Boundary terms in a cluster bound for the Hubbard model on a chain with four-rings, pentagons and four sites per cell at n = 1

Spin-½ electrons move on an infinite one-dimensional lattice with sites A, B, C and D in each cell. Each cell's bonds, with the far end's cell offset in brackets, are of four types:
  α: A–C, B–C
  β: A–D, B–D
  γ: C–D(1)
  δ: D–A(1), D–B(1)
Coordination numbers are 3 for A, B and C, and 5 for D.

  H = −Σ_bonds t T_ij + Σ_sites U d_i,

with T_ij = Σ_σ (c†_iσ c_jσ + h.c.), n_i = n_i↑ + n_i↓ and d_i = n_i↑ n_i↓. Here t = 1 and U = 8. There is n = 1 electron per site, and e is the ground-state energy per site.

Take the cluster C0 D0 A1 B1 C1 D1, with sites numbered 1 to 6 in that order. Sites are named by position, so B1 is site B of cell 1. Which equalities between the means of equivalent operators raise its lower bound on e most, starting from equal weights?

Bounds are rounded outwards (lower ones down, upper ones up). Gaps and percentages come from the printed numbers.

Averaging a ground state over the lattice's symmetries keeps its energy and gives equivalent terms equal means. The equivalent sites are A ~ B. So if a cluster operator h has the same total coefficient, for each type of term, as one cell of H − μ Σ n_i, then 4e − 4μ = ⟨h⟩, which is at least the lowest level λ of h over all sectors of particle number and Sᶻ. Each bound has its own best μ, and a cluster's means refer to a mixture of the lowest states of h with the right density. The cluster has the bonds α 35 45, β 36 46, γ 16, δ 23 24. Equal weights give
  h = −(T_16 + T_23 + T_24 + T_35 + T_36 + T_45 + T_46) + 8(d_3 + d_4) + 4(d_1 + d_2 + d_5 + d_6) − μ[(n_3 + n_4) + 0.5(n_1 + n_2 + n_5 + n_6)],
and e ≥ −0.7123 at μ ≈ 4.00. The largest sector has 400 states. Some of the means that should agree are (uncertified)
  d_1 0.071, d_5 0.048;
  d_2 0.048, d_6 0.093.

Upper bounds come from trial states. Uncorrelated sites, filled at random so as to minimize just the on-site terms, have energy 0. A Hartree–Fock state (local spins up to 0.47, a net spin of 0.04 per site) gives e ≤ −0.3607. Matrix-product states of bond dimension 16, 40 and 100 give e ≤ −0.4113, −0.4351 and −0.4405. A gap is the distance from a lower bound to −0.4405, relative to the energy 0.4405 gained over the uncorrelated sites.

If operators F and G are equivalent in the lattice, a multiple of F − G may be added to h, and the best one forces ⟨F⟩ = ⟨G⟩. Below, operators are averaged over the permutations generated by (3 4). We write S_i for the spin at i, X_ij = Σ_σ (c†_iσ c_jσ + h.c.) n_i,−σ and Y_ij = Σ_σ (c†_iσ c_jσ + h.c.)(n_i,−σ − n_j,−σ)². For the five types of operator whose means disagree most, among simple ones on up to three orbitals, imposing just the most violated relation gives
  S_5·S_6 − S_1·S_2, with mean 0.268: e ≥ −0.6963;
  T_56 − T_12, with mean 0.230: e ≥ −0.7059;
  X_65 − X_21, with mean 0.183: e ≥ −0.7037;
  Y_56 − Y_12, with mean 0.145: e ≥ −0.7086;
  X_56 − X_12, with mean 0.126: e ≥ −0.7083.
Each step below makes such trials and keeps the best, reoptimizing all coefficients. An arrow is a translation, and ~ another symmetry.
step | F | G | their sites | ⟨F⟩, ⟨G⟩ before | both after | lower bound | its rise as a share of the starting gap
1 | S_5·S_6 | S_1·S_2 | C1 D1 → C0 D0 | 0.110, −0.158 | −0.004 | −0.6963 | 5.9%
2 | X_65 | X_21 | D1 C1 → D0 C0 | 0.081, −0.105 | −0.010 | −0.6868 | 3.5%
3 | d_6 | d_2 | D1 → D0 | 0.089, 0.046 | 0.061 | −0.6806 | 2.3%
4 | n_2 | n_6 | D0 → D1 | 1.009, 0.967 | 0.996 | −0.6754 | 1.9%
5 | X_56 | X_12 | C1 D1 → C0 D0 | −0.063, −0.102 | −0.078 | −0.6750 | 0.1%
6 | Y_12 | Y_56 | C0 D0 → C1 D1 | −0.026, −0.082 | −0.062 | −0.6722 | 1.0%
7 | T_56 | T_12 | C1 D1 → C0 D0 | −0.106, −0.133 | −0.113 | −0.6706 | 0.6%
8 | n_5 | n_1 | C1 → C0 | 1.013, 0.988 | 1.002 | −0.6684 | 0.8%
9 | d_1 | d_5 | C0 → C1 | 0.058, 0.051 | 0.055 | −0.6677 | 0.3%

At step 3 the largest mismatch, 0.046 between Y_12 and Y_56, would have gained 0.0009, against 0.0062 for the one kept. Steps 1, 2, 5, 6 and 7 bring in operators that h did not contain. Rounded to three decimals, the final certificate, at μ = 2.982, adds to h
  0.365(S_5·S_6 − S_1·S_2) + 0.524(X_65 − X_21) + 2.027(d_6 − d_2) + 1.266(n_2 − n_6) + 0.239(X_56 − X_12) + 0.708(Y_12 − Y_56) + 0.451(T_56 − T_12) + 0.923(n_5 − n_1) + 0.709(d_1 − d_5).
With 0, 1, 2, … electrons the lowest levels are about 0.00, −4.91, −9.12, −11.76, −13.74, −14.599, −14.599, −13.40, −11.65, −8.82, −5.01, 1.13, 8.14. The proved minimum gives e ≥ [−14.5988 + 2.982 × 4]/4 = −0.6677.

Optimizing the weights of H's terms imposes 4 relations and gives −0.6968. Whole families, with P_ij = c†_i↑ c†_i↓ c_j↓ c_j↑ + h.c., add to that:
family | more relations | lower bound | share of that gap closed
+ S_i·S_j | 1 | −0.6838 | 5.1%
+ X_ij | 2 | −0.6855 | 4.4%
+ T_ij | 1 | −0.6894 | 2.9%
+ Y_ij | 1 | −0.6926 | 1.6%
+ P_ij | 1 | −0.6947 | 0.8%
+ the families on up to two orbitals together | 10 | −0.6677 | 11%
The single families' largest mismatches at the optimized weights are S_5·S_6 0.114 against S_1·S_2 −0.153; X_65 0.067 against X_21 −0.122; T_56 0.000 against T_12 −0.243; Y_56 0.000 against Y_12 −0.161; P_12 0.004 against P_56 −0.004.
The families n_i n_j, n_i d_j and d_i d_j, with four relations in all, gain next to nothing alone and have no row. The last row took 0.7 s from a warm start, and the nine chosen relations reach 100% of its gain over their starting point.

The gap 0.2272 of the best bound splits among the terms of H by the difference of their uncertified means:
term | coefficient per site | mean in the bound | in the best trial state | part of the gap
d_i on A and B | 4 | 0.06043 | 0.04109 | −0.077
d_i on C | 2 | 0.05522 | 0.03926 | −0.032
d_i on D | 2 | 0.05918 | 0.05507 | −0.008
T_ij on α bonds | −0.5 | 0.69466 | 0.54625 | 0.074
T_ij on β bonds | −0.5 | 0.23139 | 0.50795 | −0.138
T_ij on γ bonds | −0.25 | 1.19575 | 0.31380 | 0.220
T_ij on δ bonds | −0.5 | 0.75237 | 0.37603 | 0.188

Result: −0.6677 ≤ e ≤ −0.4405, a gap of 52%. The lower bound comes from step 9, as worked above. The best mean-field energy found, −0.3607, is too high by 0.0798 to 0.3070.